Casimir bounds for spins 3/2 on a pair of 5-rings joined by one bond

All 10 sites have spin s = 3/2. H = Σ J Sᵢ·Sⱼ over 11 bonds:
J = 4 on 1–6
J = 1 on 2–3, 3–4, 4–5, 7–8, 8–9, 9–10
J = −1 on 1–2, 1–5, 6–7, 6–10
Bound E₀, the lowest of its 1,048,576 energies, by splitting H into solvable pieces.

Bounds are rounded outwards (lower ones down, upper ones up). Gaps, the slack and its shares come from the printed numbers.

If H is a sum of pieces, E₀ is at least the sum of their lowest eigenvalues. S(A) sums the spins on the sites A, so S(A)² = Σ s(s+1) + 2Σ Sᵢ·Sⱼ. Two such spins of sizes a and b, coupled to c (written a ⊗ b → c), have S(A)·S(B) = [c(c+1) − a(a+1) − b(b+1)]/2. Images are under the 8 symmetries generated by (7 10)(8 9), (2 5)(3 4) and (1 6)(2 7)(3 8)(4 9)(5 10).

Minimizing each bond, E₀ ≥ −4×(3/2)×(3/2) − 4×(3/2)×(3/2 + 1) − 6×(3/2)×(3/2 + 1) = −46.5. That would need S₃·S(2,4) = −2×3.75 = −7.5, below its minimum −6.

A star is a site with some of its neighbours. A linear program shares the couplings among stars:
  0.5 S₃·S(2,4) ≥ −0.5×(3/2)×(3 + 1) = −3; likewise S₄·S(3,5), S₈·S(7,9) and S₉·S(8,10)
  −S₁·S₂ ≥ −(3/2)×(3/2) = −2.25; likewise S₁·S₅, S₆·S₇ and S₆·S₁₀
  4 S₁·S₆ ≥ −4×(3/2)×(3/2 + 1) = −15
  0.5 S₂·S₃ ≥ −0.5×(3/2)×(3/2 + 1) = −1.875; likewise S₄·S₅, S₇·S₈ and S₉·S₁₀
Pairs in several pieces get their full J: 2×0.5 = 1 on 2–3, 3–4 (and pairs equivalent by symmetry). So E₀ ≥ −4×3 − 4×2.25 − 15 − 4×1.875 = −43.5.

S(A)², S(B)² and S(A)·S(B) commute, so mixed pieces are solvable too, bonded or not:
  −0.08 S₁·S(2,3,4,5) + 0.06 S(2,3,4,5)² is least at 3/2 ⊗ 1 → 5/2: −0.08×1.5 + 0.06×2 = 0 [2 images]
  0.08 S₁·S(3,4,6) + 0.02 S(3,4,6)² is least at 3/2 ⊗ 5/2 → 1: 0.08×(−5.25) + 0.02×8.75 = −0.245 [2 images]
  −0.92 S₁·S(2,5) + 0.26 S(2,5)² is least at 3/2 ⊗ 2 → 7/2: −0.92×3 + 0.26×6 = −1.2 [2 images]
  −0.04 S₁·S(8,9) + 0.02 S(8,9)² is least at 3/2 ⊗ 1 → 5/2: −0.04×1.5 + 0.02×2 = −0.02 [2 images]
  −0.32 S₂·S(4,5) + 0.24 S(4,5)² is least at 3/2 ⊗ 1 → 5/2: −0.32×1.5 + 0.24×2 = 0 [4 images]
  0.4 S₃·S(2,4) + 0.1 S(2,4)² is least at 3/2 ⊗ 3 → 3/2: 0.4×(−6) + 0.1×12 = −1.2 [4 images]
  3.84 S₁·S₆ ≥ −3.84×(3/2)×(3/2 + 1) = −14.4
Pairs in several pieces get their full J: −0.08 − 0.92 = −1 on 1–2; 0.08 − 0.08 = 0 on 1–3; 3.84 + 2×0.08 = 4 on 1–6; 0.04 − 0.04 = 0 on 1–8; 0.48 + 0.4 + 0.12 = 1 on 2–3; 0.2 + 0.12 − 0.32 = 0 on 2–4; 0.52 + 0.12 − 2×0.32 = 0 on 2–5; 2×0.4 + 0.12 + 2×0.04 = 1 on 3–4 (and pairs equivalent by symmetry). Subtract the squares' s(s+1) terms, 4.44×3.75 = 16.65. So E₀ ≥ −2×0.245 − 2×1.2 − 2×0.02 − 4×1.2 − 14.4 − 16.65 = −38.78.

Any state's mean energy bounds E₀ from above. A collinear state with 3, 6, 7, 9 down frustrates 4–5, 6–10 and gives −9 − 8×2.25 + 2×2.25 = −22.5. In a coupled state Sᵢ acts as gᵢS(A) (projection theorem), with g = 1 at first. Joining A to B adds the energy K times the product S(A)·S(B), where K = Σ J gᵢgⱼ over the bonds between them:
  Align S(2,4) to 3: g = 1/2.
  Align S(3,5) to 3: g = 1/2.
  Align S(7,9) to 3: g = 1/2.
  Align S(8,10) to 3: g = 1/2.
  S₁ with S₆, 3/2 ⊗ 3/2 → 0: product (0 − 3.75 − 3.75)/2 = −3.75, K = 4, energy −15.
  S(2,4) with S(3,5), 3 ⊗ 3 → 0: product (0 − 12 − 12)/2 = −12, K = 3×1×(1/2)×(1/2) = 0.75, energy −9.
  S(7,9) with S(8,10), 3 ⊗ 3 → 0: product (0 − 12 − 12)/2 = −12, K = 3×1×(1/2)×(1/2) = 0.75, energy −9.
So E₀ ≤ −15 − 2×9 = −33, with S = 0.

method | certified E₀ | relative gap to −35.221
11 bonds | ≥ −46.500 | 32%
+ 16 stars | ≥ −43.500 | 24%
17 pieces as above | ≥ −38.780 | 10%
best mixed pieces found (0.4 s) | ≥ −38.737 | 10%
SDP, ⟨O†O⟩ ≥ 0 for O linear in the spins (12 moments, <0.1 s) | ≥ −45.339 | 29%
SDP, O quadratic (197 moments, 0.2 s) | ≥ −35.518 | 0.84%
collinear | ≤ −22.500 | 36%
coupled | ≤ −33.000 | 6.3%
matrix-product state (40 multiplets kept, S = 0, 0.9 s) | ≤ −35.221 | 0

Uncertified ⟨Sᵢ·Sⱼ⟩, averaged over images, in the matrix-product state (coupled state in brackets): 1.24 (0.00) on 1–2, −3.42 (−3.75) on 1–6, −3.02 (−3.00) on 2–3, −2.27 (−3.00) on 3–4. The last split's slack, −35.221 + 38.78 = 3.559, divides among its pieces by how far their means in that state (from unrounded correlations) exceed their minima:
piece | mean | minimum | share with images
−0.92 S₁·S(2,5) + 0.26 S(2,5)² | −0.49 | −1.2 | 40%
3.84 S₁·S₆ | −13.12 | −14.4 | 36%
−0.32 S₂·S(4,5) + 0.24 S(4,5)² | 0.104 | 0 | 12%
0.4 S₃·S(2,4) + 0.1 S(2,4)² | −1.147 | −1.2 | 6%
0.08 S₁·S(3,4,6) + 0.02 S(3,4,6)² | −0.191 | −0.245 | 3%
−0.04 S₁·S(8,9) + 0.02 S(8,9)² | 0.012 | −0.02 | 2%
−0.08 S₁·S(2,3,4,5) + 0.06 S(2,3,4,5)² | 0.029 | 0 | 2%
Rounding makes the shares total 101%.